An acceptor in a spherical valence band without spin–orbit coupling under uniaxial strain

The Luttinger parameters are γ₁ = 1 and γ₂ = γ₃ = 0.2. With spin-1 matrices J, in effective atomic units, H = 0.9p² − 0.6(p·J)² + J_z² − 1/r. Enclose E, the lowest level with F_z = L_z + J_z = 2 and odd parity, in the 3D continuum.

Bounds are rounded outwards (lower ones down, upper ones up), and each ε up to which W ≥ 0 is proved is rounded down. Gaps and percentages come from the printed numbers.

The bands' inverse masses are 0.6 and 1.8. At p = 0 the states J_z = 1, 0, −1 have energies 1, 0 and 1, so the lowest edge is E₀ = 0. The kinetic energy is ½p·Gp for a 9×9 matrix G, whose symmetric choice has eigenvalues 0 (×3), 1.2 (×5) and 3. The momenta commute, so 0.6iε_abc J_c can be added to G_ab for free, which makes them 0.6 (×8) and 4.2.

The kinetic energy is at least 0.3p², and the sector's lowest Coulomb level has n = 2, so E ≥ −1/(2·0.6·2²) ≥ −0.20834. From above, the trial function r e^(−λr) with nℓ, m, spin = 2p, 1, 1 has ⟨H⟩ = 0.54λ² − 0.5λ + 1, and λ = 0.46 gives E ≤ 0.88427.

To prove E ≥ ε, show that H − ε has no negative eigenvalue. For a share t of the kinetic energy, write H − ε = [t(p² + λ²)/2 − 1/r] + W. The bracket is diagonal in the Sturmians, which are Coulomb functions with the common exponent λ and ⟨1/r⟩ = 1. Its entries are tλn − 1, with n = radial nodes + ℓ + 1, so only the first few are negative. W is a sum of squares ‖Xψ‖². Projecting each Xψ on a few Sturmians can only lower it, and leaves a finite matrix (Bazley–Fox).

Take t = 0.59, λ = 0.74 and ε = −0.16155, so that W = ½p·(G − 0.59)p + diag(1.000008, 0.000008, 1.000008). Drop the last term, which is positive. Let c₁ to c₆ be ψ's coefficients on (nℓ, m, spin) = (2p, 1, 1), (3p, 1, 1), (4p, 1, 1), (4f, 3, −1), (4f, 2, 0), (4f, 1, 1). The bracket is nonnegative on all others, and on these it gives
  −0.1268c₁² + 0.3098c₂² + 0.7464c₃² + 0.7464c₄² + 0.7464c₅² + 0.7464c₆².
Projected on n ≤ 3, the term in p·(G − t)p adds
  0.3026(c₁ + 0.004076c₂ − 0.3136c₃ + (135/92)c₄ − (45√3/92)c₅ + (9√15/92)c₆)²
  + 0.003695(c₂ + (√10/5)c₃ − (24/49)c₄ + (8√3/49)c₅ − (8√15/245)c₆)²
  + 0.001850(c₃)²
  + 0.01914(c₄ − 0.4100c₅ + 0.1833c₆)²
  + 0.006864(c₅ − 0.08559c₆)²
  + 0.005762(c₆)².
The sum has the diagonal 0.176, 0.314, 0.779, 1.42, 0.974, 0.796. Eliminating c₆ down to c₁ gives the pivots 0.796, 0.962, 1.24, 0.763, 0.313, 0.0095. With no negative pivots, E ≥ −0.16155.

Now every square is projected on n ≤ N + 1 and ℓ ≤ max ℓ + 1. The upper bound is Rayleigh–Ritz's on n ≤ N, with its own λ, and both are checked in interval arithmetic.
N | max ℓ | functions | λ | t | lower | upper | gap/binding | seconds, given λ
2 | 1 | 1 | 0.5 | 0.56 | −0.071 | 0.89 | 28 | 0.1
3 | 2 | 2 | 0.4 | 0.57 | −0.046 | 0.89 | 27 | 0.1
4 | 3 | 6 | 0.35 | 0.59 | −0.0383 | −0.0314 | 0.20 | 0.1
6 | 5 | 17 | 0.35 | 0.57 | −0.03502 | −0.03419 | 0.024 | 0.1
8 | 6 | 31 | 0.35 | 0.56 | −0.03471 | −0.03427 | 0.013 | 0.1
11 | 7 | 64 | 0.35 | 0.56 | −0.034617 | −0.034568 | 0.0014 | 0.1
15 | 8 | 104 | 0.3 | 0.59 | −0.0345973 | −0.034569 | 8.2e-4 | 0.1
21 | 9 | 200 | 0.4 | 0.43 | −0.0345933 | −0.0345904 | 8.4e-5 | 0.2
29 | 11 | 358 | 0.4 | 0.43 | −0.034591829 | −0.034591680 | 4.3e-6 | 0.5
41 | 14 | 634 | 0.3 | 0.59 | −0.0345917527 | −0.0345917484 | 1.2e-7 | 2
The binding energy obeys 0.0345917484 ≤ −E ≤ 0.0345917527, and relative gaps use its lower end. The earlier lower bounds fall short of the best upper one by 502% (heaviest mass) and 367% (the worked projection).

Keeping only the lowest angular momenta, at N = 21 and the same λ, with t searched afresh:
max ℓ | its weight in ψ at N = 41 (uncertified) | lower | upper
1 | 2.2e-4 | none found | 0.8843
3 | 0.9061 | −0.0384 | −0.0315
5 | 0.0877 | −0.03503 | −0.03428
7 | 0.0057 | −0.034620 | −0.034569

At N = 21 and λ = 0.4, a small t leaves more Sturmians with tλn < 1, and a large t makes W ≥ 0 fail sooner:
t | 1/(tλ) | W ≥ 0 is proved up to ε = | lower
0.04 | 62.5 | −0.00320 | none found
0.1 | 25.0 | −0.00800 | none found
0.2 | 12.5 | −0.01600 | −0.0345950
0.43 | 5.81 | −0.03440 | −0.0345933
0.51 | 4.90 | −0.04080 | −0.04081

The best Ritz function's moments (uncertified), with the first trial's in brackets, are ⟨1/r⟩ ≈ 0.0702 (0.230), ⟨r⟩ ≈ 16.2 (5.43), ⟨p²⟩ ≈ 0.0851 (0.212), ⟨J_z⟩ ≈ 5.24e-5 (1.00) and ⟨J_z²⟩ ≈ 5.26e-4 (1.00).

Other levels, bounded the same way:
sector | level | lower | upper | level − E ≥ | ≤
F_z = 1, even | 1 | −0.056393 | −0.056389 | −0.021802 | −0.021797
F_z = 0, even | 1 | −0.606754 | −0.606719 | −0.572163 | −0.572127
F_z = 1, odd | 1 | −0.168231 | −0.168227 | −0.133640 | −0.133635

The sector's lowest level of H + gJ_z² is concave in g, and its slope is the mean ⟨J_z²⟩. So the chords between lower bounds at ±g and E ≤ −0.0345917484 enclose that mean.
g | lower at g | lower at −g | mean ≥ | ≤
0.3 | −0.0344715015 | −0.0348214021 | 0.00040 | 0.00077
0.03 | −0.0345764536 | −0.0346080384 | 0.000509 | 0.000543
0.003 | −0.0345901799 | −0.0345933354 | 0.0005228 | 0.0005290